Choosing moments to bound the energy of p-quinone methide in the Hubbard model

The molecule is C₇H₆O, with the SMILES C=C1C=CC(=O)C=C1. Its eight heavy atoms, numbered in that order, have one π orbital each, and the eight bonds are 1–2–3–4–5–6, 7–8, 2–8 and 5–7. The Hamiltonian is H = −t Σ hᵢⱼ + Σ εᵢnᵢ + U Σ nᵢ↑nᵢ↓, where hᵢⱼ = Σσ (c†ᵢσ cⱼσ + h.c.) hops along a bond. Here t = 1 and U = 8, so energies are in units of t. The site energy εᵢ is −1 on oxygen 6, and 0 elsewhere.

E₀ is the lowest energy of this finite lattice model with eight π electrons. Which of 11 families of constraints raise a lower bound on it most?

Bounds are rounded outwards (lower ones down, upper ones up). Unless stated otherwise, gaps and percentages come from the printed numbers.

The Hückel levels are −2.251, −1.686, −1, −0.724, 0.121, 1, 1.396 and 2.145, so eight free electrons close a shell below a gap of 0.845, at a total of −11.32. With the interaction, the best determinant found, which breaks spin symmetry with |n↑ − n↓| up to 0.97, gives E₀ ≤ −2.9653, and a Lanczos vector of spin 0 over 4900 determinants gives E₀ ≤ −3.6088. Their difference, 0.6435, serves as the correlation energy.

A ground state makes the matrix ⟨A†B⟩ positive semidefinite for A, B in any list of operators, and has ⟨A†(Σnᵢ − 8)⟩ = 0, so the least ⟨H⟩ under these conditions is a lower bound. The first list has 1, cᵢσ, nᵢ, nᵢ↑nᵢ↓, cᵢ↑cᵢ↓, the spins Sᵢ and their adjoints. Averaging over spin rotations and the symmetry (3↔8, 4↔7) leaves 136 unknown moments, and the bound is −10.9248. No state has the optimal moments found. They make atom 2 empty, single and double with probabilities p₀ = 0.000, p₁ = 1.000 and p₂ = 0.000, for which Cauchy–Schwarz limits √(⟨h₁₂⟩² + ⟨h₂₃⟩² + ⟨h₂₈⟩²) to √(8p₁)(√p₀ + √p₂) = 0.00, yet they have √(1.517² + 0.905² + 0.905²) = 1.98.

At atom 2 the equations of motion are
  [c₂↑, H] = −c₁↑ − c₃↑ − c₈↑ + 8n₂↓c₂↑,
  [n₂↓c₂↑, H] = 8n₂↓c₂↑ − (n₂↓c₁↑ − S⁻₂c₁↓ + c†₁↓c₂↑c₂↓) − (n₂↓c₃↑ − S⁻₂c₃↓ + c†₃↓c₂↑c₂↓) − (n₂↓c₈↑ − S⁻₂c₈↓ + c†₈↓c₂↑c₂↓).
They suggest some of these 11 candidates, each taken together with adjoints, spin-rotated images and i ↔ j:
- Hubbard operators: nᵢ↓cᵢ↑ on the 8 atoms
- spin-flip hops: c†ᵢ↑cⱼ↓ on the 8 bonds
- triplet pairs: cᵢ↑cⱼ↑ on the 8 bonds
- spin-dressed electrons: Sᶻᵢcⱼ↑ + S⁻ᵢcⱼ↓ on the 8 bonds
- pair-dressed holes: c†ⱼ↓cᵢ↑cᵢ↓ on the 8 bonds
- electron triples: cᵢ↑cᵢ↓cⱼ↑ on the 8 bonds
- assisted hops: Σσ (nᵢ,−σ − ½)c†ᵢσ cⱼσ on the 8 bonds
- distant spin dressings: Sᶻᵢcₖ↑ + S⁻ᵢcₖ↓ on the 10 pairs i, k two bonds apart
- distant pair dressings: c†ₖ↓cᵢ↑cᵢ↓ on the 10 pairs i, k two bonds apart
- two-site density matrices: ρ ⪰ 0 on the 8 bonds
- three-site density matrices: ρ ⪰ 0 on the 10 connected triples

Each round tries every candidate left. The table gives the share of the remaining gap that it closes, and the best is kept. A row ends when its family is kept. We stop after six rounds. Figures for sets whose bounds aren't printed use unrounded values.

candidate | round 1 | round 2 | round 3 | round 4 | round 5 | round 6
Hubbard operators | 89% | 28% | 17% | 32%
spin-flip hops | 3% | 6% | 3% | 0% | 0% | 1%
triplet pairs | 0% | 0% | 0% | 0% | 0% | 0%
spin-dressed electrons | 0% | 34% | 40%
pair-dressed holes | 62% | 0% | 0% | 1% | 17% | 18%
electron triples | 0% | 25% | 9% | 13% | 3% | 0.2%
assisted hops | 64% | 42%
distant spin dressings | 0% | 3% | <0.1% | 11% | 27%
distant pair dressings | 0% | 0% | 0% | 4% | 4% | 3%
two-site density matrices | 49% | 0% | 0% | 0% | 0% | 0%
three-site density matrices | 90%

round | added | moments | largest block | seconds for the kept set | E₀ ≥ | gap/correlation energy
1 | three-site density matrices | 523 | 12 | 0.7 | −4.3508 | 115%
2 | assisted hops | 665 | 32 | 1.1 | −4.0362 | 66%
3 | spin-dressed electrons | 736 | 32 | 1.1 | −3.8659 | 40%
4 | Hubbard operators | 789 | 32 | 1.3 | −3.7842 | 27%
5 | distant spin dressings | 1075 | 32 | 2.4 | −3.7368 | 20%
6 | pair-dressed holes | 1336 | 42 | 3.3 | −3.7144 | 16%

The spin-dressed electrons work together with the three-site density matrices: they raise the bound by under 0.001 in round 1, but by 0.250 in round 2. Once the three-site density matrices are in, the gain from Hubbard operators falls from 6.521 to 0.206. Leaving one family out of the final set multiplies its gap by 1.20 (three-site density matrices), 1.00 (assisted hops), 2.7 (spin-dressed electrons), 2.1 (Hubbard operators), 1.38 (distant spin dressings) and 1.21 (pair-dressed holes).

Here are some uncertified moments of the optima found, beside the symmetry-averaged trial state's.

moment | round 1 | round 2 | round 6 | trial state
⟨n₁⟩ | 0.998 | 1.000 | 1.000 | 1.000
⟨n₂⟩ | 1.001 | 1.000 | 1.000 | 1.000
⟨n₃⟩ | 1.001 | 1.000 | 1.000 | 1.000
⟨n₄⟩ | 0.999 | 0.998 | 0.999 | 0.999
⟨n₅⟩ | 0.992 | 0.991 | 0.991 | 0.990
⟨n₁↑n₁↓⟩ | 0.026 | 0.023 | 0.022 | 0.023
⟨n₂↑n₂↓⟩ | 0.057 | 0.062 | 0.050 | 0.048
⟨n₃↑n₃↓⟩ | 0.052 | 0.048 | 0.039 | 0.037
⟨n₄↑n₄↓⟩ | 0.051 | 0.047 | 0.039 | 0.037
⟨n₅↑n₅↓⟩ | 0.053 | 0.058 | 0.047 | 0.044
⟨h₁₂⟩ | 0.745 | 0.694 | 0.694 | 0.744
⟨h₂₃⟩ | 0.813 | 0.734 | 0.538 | 0.477
⟨h₃₄⟩ | 0.801 | 0.800 | 0.796 | 0.773
⟨h₄₅⟩ | 0.809 | 0.733 | 0.538 | 0.476
⟨h₅₆⟩ | 0.755 | 0.703 | 0.704 | 0.755
⟨S₁·S₂⟩ | −0.450 | −0.456 | −0.471 | −0.529
⟨S₂·S₃⟩ | −0.420 | −0.403 | −0.274 | −0.240
⟨S₃·S₄⟩ | −0.430 | −0.461 | −0.550 | −0.553
⟨S₄·S₅⟩ | −0.420 | −0.403 | −0.273 | −0.238

The mean occupations per one-electron orbital, each rounded on its own, are:

level | round 1 | round 2 | round 6 | trial state
−2.251 | 1.731 | 1.687 | 1.587 | 1.587
−1.686 | 1.604 | 1.554 | 1.478 | 1.462
−1.000 | 1.510 | 1.488 | 1.456 | 1.420
−0.724 | 1.186 | 1.170 | 1.175 | 1.144
0.121 | 0.889 | 0.894 | 0.848 | 0.851
1.000 | 0.485 | 0.507 | 0.544 | 0.580
1.396 | 0.340 | 0.404 | 0.513 | 0.551
2.145 | 0.255 | 0.295 | 0.399 | 0.406

With the multipliers checked in interval arithmetic, the families kept give −3.7144 ≤ E₀ ≤ −3.6088. For other values of U, here is the bracket with the first list and Hubbard operators, and the share of it that one more family closes.

U | 1 | 2 | 4 | 16
E₀ ≤ | −9.342 | −7.753 | −5.595 | −2.356
E₀ ≥ | −9.445 | −8.078 | −6.297 | −2.904
spin-flip hops | 0% | 0% | 0% | 0%
triplet pairs | 0% | 0% | 0% | 0%
spin-dressed electrons | 55% | 54% | 54% | 59%
pair-dressed holes | 12% | 8% | 8% | 2%
electron triples | 0% | 0% | 0% | 0%
assisted hops | 0% | 0% | 0% | 0%
distant spin dressings | 42% | 37% | 30% | 11%
distant pair dressings | 20% | 9% | 3% | 0.1%
two-site density matrices | 0.1% | 0% | 0% | 0%
three-site density matrices | 12% | 11% | 20% | 44%